Model of an ion on its third red and first blue sidebands with a Kerr term: which of two sectors lies lower

A doublet (σz = ±1, σ₊ = σ₋† = |↑⟩⟨↓|) couples to an untruncated oscillator a. In units of a's quantum,
H = a†a + 0.1σz + 0.25a†²a² + 0.1(a³σ₊ + a†³σ₋) + 1.5(a†σ₊ + aσ₋).
E₁ is the lowest energy among the states that H connects to |0,↓⟩ (no quanta), and E₂ the same for |1,↓⟩. Enclose E₂ − E₁.

Bounds are rounded outwards (lower ones down, upper ones up), and pivots are rounded down. Gaps come from the printed numbers.

First sector. a³σ₊ annihilates |0,↓⟩, and a†σ₊ and a†³σ₋ alternately generate |0,↓⟩, |1,↑⟩, |4,↓⟩, |5,↑⟩, |8,↓⟩, …. In this chain d(n) = ⟨n|H|n⟩ and β(n) = ⟨n−1|H|n⟩², counting sites from 0.
|4j,↓⟩: d(2j) = 4j − 0.1 + 0.25(4j)(4j−1) = 4j² + 3j − 0.1, β(2j) = 0.01(4j)(4j−1)(4j−2).
|4j+1,↑⟩: d(2j+1) = (4j+1) + 0.1 + 0.25(4j+1)(4j) = 4j² + 5j + 1.1, β(2j+1) = 2.25(4j+1).
Thus d = −0.1, 1.1, 6.9, 10.1, 21.9, 27.1, 44.9, 52.1, … and β = 0, 2.25, 0.24, 11.25, 3.36, 20.25, 13.2, 29.25, ….

Second sector. a³σ₊ annihilates |1,↓⟩, and a†σ₊ and a†³σ₋ alternately generate |1,↓⟩, |2,↑⟩, |5,↓⟩, |6,↑⟩, |9,↓⟩, ….
|4j+1,↓⟩: d(2j) = (4j+1) − 0.1 + 0.25(4j+1)(4j) = 4j² + 5j + 0.9, β(2j) = 0.01(4j+1)(4j)(4j−1).
|4j+2,↑⟩: d(2j+1) = (4j+2) + 0.1 + 0.25(4j+2)(4j+1) = 4j² + 7j + 2.6, β(2j+1) = 2.25(4j+2).
Thus d = 0.9, 2.6, 9.9, 13.6, 26.9, 32.6, 51.9, 59.6, … and β = 0, 4.5, 0.6, 13.5, 5.04, 22.5, 17.16, 31.5, ….

In the first sector, ψ = (50, −34, 2, −1) has Σψ² = 3661 and Σdψ² = −250 + 1271.6 + 27.6 + 10.1 = 1059.3, and the links subtract 2(1700√2.25 + 68√0.24 + 2√11.25) ≥ 5180, so ⟨H⟩ ≤ (1059.3 − 5180)/3661 ≤ −1.125. For any weight q > 0, a link can lower the energy by at most qψ(n)² + (β/q)ψ(n−1)², by a completed square. So H ≥ diag R, with R(n) = d(n) − q(n) − β(n+1)/q(n+1) and q(0) = 0. In the second sector, q(2j) = 0.25(4j+1)(4j) and q(2j+1) = 2(4j+2) give
R(2j) = 4j² + 5j + 0.9 − 0.25(4j+1)(4j) − 1.125 = 4j − 0.225,
R(2j+1) = 4j² + 7j + 2.6 − 2(4j+2) − 0.04(4j+3) = 4j² − 1.16j − 1.52.
Beyond site 3, R(n) ≥ R(4) = 7.775 ≥ x = −0.557, so there the pivots of H − x, eliminated inwards by p(n) = d(n) − x − β(n+1)/p(n+1), are at least q(n). From q(4) = 18, rounding down:
p(3): 14.157 − 5.04/18 → 13.877
p(2): 10.457 − 13.5/13.877 → 9.484
p(1): 3.157 − 0.6/9.484 → 3.093
p(0): 1.457 − 4.5/3.093 → 0.002
All are positive, so E₂ ≥ −0.557 > −1.125 ≥ E₁.

Conversely, for E₂, ψ = (50, −34, 3, −1) has Σψ² = 3666 and Σdψ² = 2250 + 3005.6 + 89.1 + 13.6 = 5358.3, and the links subtract 2(1700√4.5 + 102√0.6 + 3√13.5) ≥ 7392.5, so ⟨H⟩ ≤ (5358.3 − 7392.5)/3666 ≤ −0.554. For E₁, q(2j) = 0.25(4j)(4j−1) and q(2j+1) = 2(4j+1) give
R(2j) = 4j² + 3j − 0.1 − 0.25(4j)(4j−1) − 1.125 = 4j − 1.225,
R(2j+1) = 4j² + 5j + 1.1 − 2(4j+1) − 0.04(4j+2) = 4j² − 3.16j − 0.98.
Beyond site 3, R(n) ≥ R(4) = 6.775 ≥ x = −1.128, and from q(4) = 14:
p(3): 11.228 − 3.36/14 → 10.988
p(2): 8.028 − 11.25/10.988 → 7.004
p(1): 2.228 − 0.24/7.004 → 2.193
p(0): 1.028 − 2.25/2.193 → 0.002
Hence 0.568 ≤ E₂ − E₁ ≤ −0.554 + 1.128 = 0.574.

With more digits, and the two gaps' sum relative to the splitting of about 0.571:
last site kept | E₁ | E₂ | both gaps/splitting | decided | time
1 | [−1.142, −1.115] | [−0.574, −0.535] | 0.12 | yes | 8 ms
2 | [−1.1266, −1.1250] | [−0.5557, −0.5534] | 0.0068 | yes | 8 ms
3 | [−1.126401, −1.126366] | [−0.555339, −0.555297] | 1.3e-4 | yes | 8 ms
So 0.571027 ≤ E₂ − E₁ ≤ 0.571104 from the last row, against 1 without the coupling. The last row's upper states have ⟨a†a⟩ ≈ 0.325 and ⟨σz⟩ ≈ −0.363, against ⟨a†a⟩ ≈ 1.33 and ⟨σz⟩ ≈ −0.361 (uncertified).

With the couplings scaled by λ:
λ | E₂ − E₁
0.25 | [0.955, 0.956]
0.5 | [0.849, 0.850]
0.75 | [0.716, 0.717]
1 | [0.571, 0.572]
1.25 | [0.418, 0.419]
1.5 | [0.262, 0.263]
2 | [−0.0579, −0.0578]
Both levels are continuous in λ, so they cross between λ = 1.5 and 2.